Building the Kantorovich potential of five electrons on 13 sites of a square lattice

A finite lattice model has five electrons, at most one per site. The sites are A (0,0), B (1,0), C (2,0), D (3,0), E (4,0), F (5,0), G (1,1), H (2,1), J (3,1), K (4,1), L (2,2), M (3,2), P (4,2):

  A B C D E F
    G H J K
      L M P

The Coulomb pair energy 36/r is rounded to w = 36, 25, 18, 16, 13, 12, 11, 10, 9, 9, 8, 7 at squared distances r² = 1, 2, 4, 5, 8, 9, 10, 13, 16, 17, 20, 25. The mean occupations are ρ = A 0.2, B 0.2, C 0.2, D 0.2, E 0.4, F 0.6, G 0.2, H 0.4, J 0.6, K 0.4, L 0.8, M 0.6, P 0.2. A plan is a mixture of configurations (lists of occupied sites) with these means, and V is the least mean repulsion of any plan. No quantum state with these occupations has less.

The pair energies are
   B  C  D  E  F  G  H  J  K  L  M  P
A 36 18 12  9  7 25 16 11  9 13 10  8
B    36 18 12  9 36 25 16 11 16 13 10
C       36 18 12 25 36 25 16 18 16 13
D          36 18 16 25 36 25 16 18 16
E             36 11 16 25 36 13 16 18
F                 9 11 16 25 10 13 16
G                   36 18 12 25 16 11
H                      36 18 36 25 16
J                         36 25 36 25
K                            16 25 36
L                               36 18
M                                  36

Given any potential u on the sites, call a configuration's repulsion minus its sum of u its net energy. If c is the lowest of the 1287 net energies, averaging gives V ≥ c + Σ u_i ρ_i. Start from the Hartree potential Σ_{j≠i} w_ij ρ_j, rounded: u = A 61, B 82, C 100, D 110, E 98, F 68, G 92, H 116, J 116, K 108, L 90, M 106, P 100. The lowest is BDHKM, with c = 203 − 82 − 110 − 116 − 108 − 106 = −319, so V ≥ −319 + 483.8 = 164.8.

If every lowest configuration has at most k electrons in a set S, but ρ(S) > k, raising u on S by δ gains δ(ρ(S) − k), until a fuller configuration ties. Each step scans many sets for an S with a large gain. It lists the configurations that are lowest, then one that ties with them soonest and its present net energy.
1. S = FJLM has ρ = 2.6 but gets 1 from BDHKM. BEJLP has 2 there, at 178 − 82 − 98 − 116 − 90 − 100 = −308, so δ = 11. Now u = (61, 82, 100, 110, 98, 79, 92, 116, 127, 108, 101, 117, 100), c = −330, V ≥ 182.4.
2. S = EFJKLM has ρ = 3.4 but gets at most 3 from BDHKM, BEJLP. CFKLM has 4 there, at 187 − 100 − 79 − 108 − 101 − 117 = −318, so δ = 12. Now u = (61, 82, 100, 110, 110, 91, 92, 116, 139, 120, 113, 129, 100), c = −366, V ≥ 187.2.
3. S = AHL has ρ = 1.4 but gets 1 from BEJLP, CFKLM. AEJLM has 2 there, at 194 − 61 − 110 − 139 − 113 − 129 = −358, so δ = 8. Now u = (69, 82, 100, 110, 110, 91, 92, 124, 139, 120, 121, 129, 100), c = −374, V ≥ 190.4.
4. S = DHL has ρ = 1.4 but gets 1 from AEJLM, AEJLP, AFHKM, BEJLP, CFKLM. DFHKM has 2 there, at 203 − 110 − 91 − 124 − 120 − 129 = −371, so δ = 3. Now u = (69, 82, 100, 113, 110, 91, 92, 127, 139, 120, 124, 129, 100), c = −377, V ≥ 191.6.
5. S = FGHJL has ρ = 2.6 but gets 2 from AEJLM, AEJLP, AFHKM, BEJLP, CFKLM, DFHKM. BFJKL has 3 there, at 180 − 82 − 91 − 139 − 120 − 124 = −376, so δ = 1. Now u = (69, 82, 100, 113, 110, 92, 93, 128, 140, 120, 125, 129, 100), c = −379, V ≥ 192.2.

No set is short now, yet the lowest configurations still can't be mixed into ρ. Maximizing over all potentials at once, a linear program, gives u = (71, 87, 106, 111, 112, 92, 98, 131, 135, 115, 124, 123, 93), c = −373 and V ≥ 192.6. Its lowest configurations do yield a plan, which attains that bound:
probability | configuration | repulsion | sum of u
0.2 | AFHKM | 7 + 16 + 9 + 10 + 11 + 25 + 13 + 18 + 25 + 25 = 159 | 532
0.2 | BEJLM | 12 + 16 + 16 + 13 + 25 + 13 + 16 + 25 + 36 + 36 = 208 | 581
0.2 | CFJKL | 12 + 25 + 16 + 18 + 16 + 25 + 10 + 36 + 25 + 16 = 199 | 572
0.2 | DFHLM | 18 + 25 + 16 + 18 + 11 + 10 + 13 + 36 + 25 + 36 = 208 | 581
0.2 | EGJLP | 11 + 25 + 13 + 18 + 18 + 25 + 11 + 25 + 25 + 18 = 189 | 562
Hence V = 0.2·159 + 0.2·208 + 0.2·199 + 0.2·208 + 0.2·189 = 192.6, which is 49.56 below the mean field, Σ_{i<j} w_ij ρ_i ρ_j = 242.16. Relative to that 49.56, the gap was 56% initially, 21% after step 1, 4.4% after step 3, 2.0% after step 4 and 0.81% after step 5.

Since c doesn't depend on ρ, the same u is a tangent bound for every other density:
charge moved | tangent bound | exact | an optimal plan
0.2 from D to M | 192.6 + 0.2·12 = 195 | 195.6 | 0.2 AFHKM + 0.2 BEJLM + 0.2 CFJLM + 0.2 EGJLP + 0.2 FHKLM
0.2 from G to F | 192.6 − 0.2·6 = 191.4 | 193.4 | 0.2 AEJLM + 0.2 BFJKL + 0.2 CFJLP + 0.2 DFHKM + 0.2 EFHLM
0.2 from L to A | 192.6 − 0.2·53 = 182 | 182 | 0.2 ADFHM + 0.2 AFHKM + 0.2 BEJLM + 0.2 CFJKL + 0.2 EGJLP
0.2 from P to E | 192.6 + 0.2·19 = 196.4 | 196.6 | 0.2 AEHKM + 0.2 BEJLM + 0.2 CFJKL + 0.2 DFHLM + 0.2 EFGJL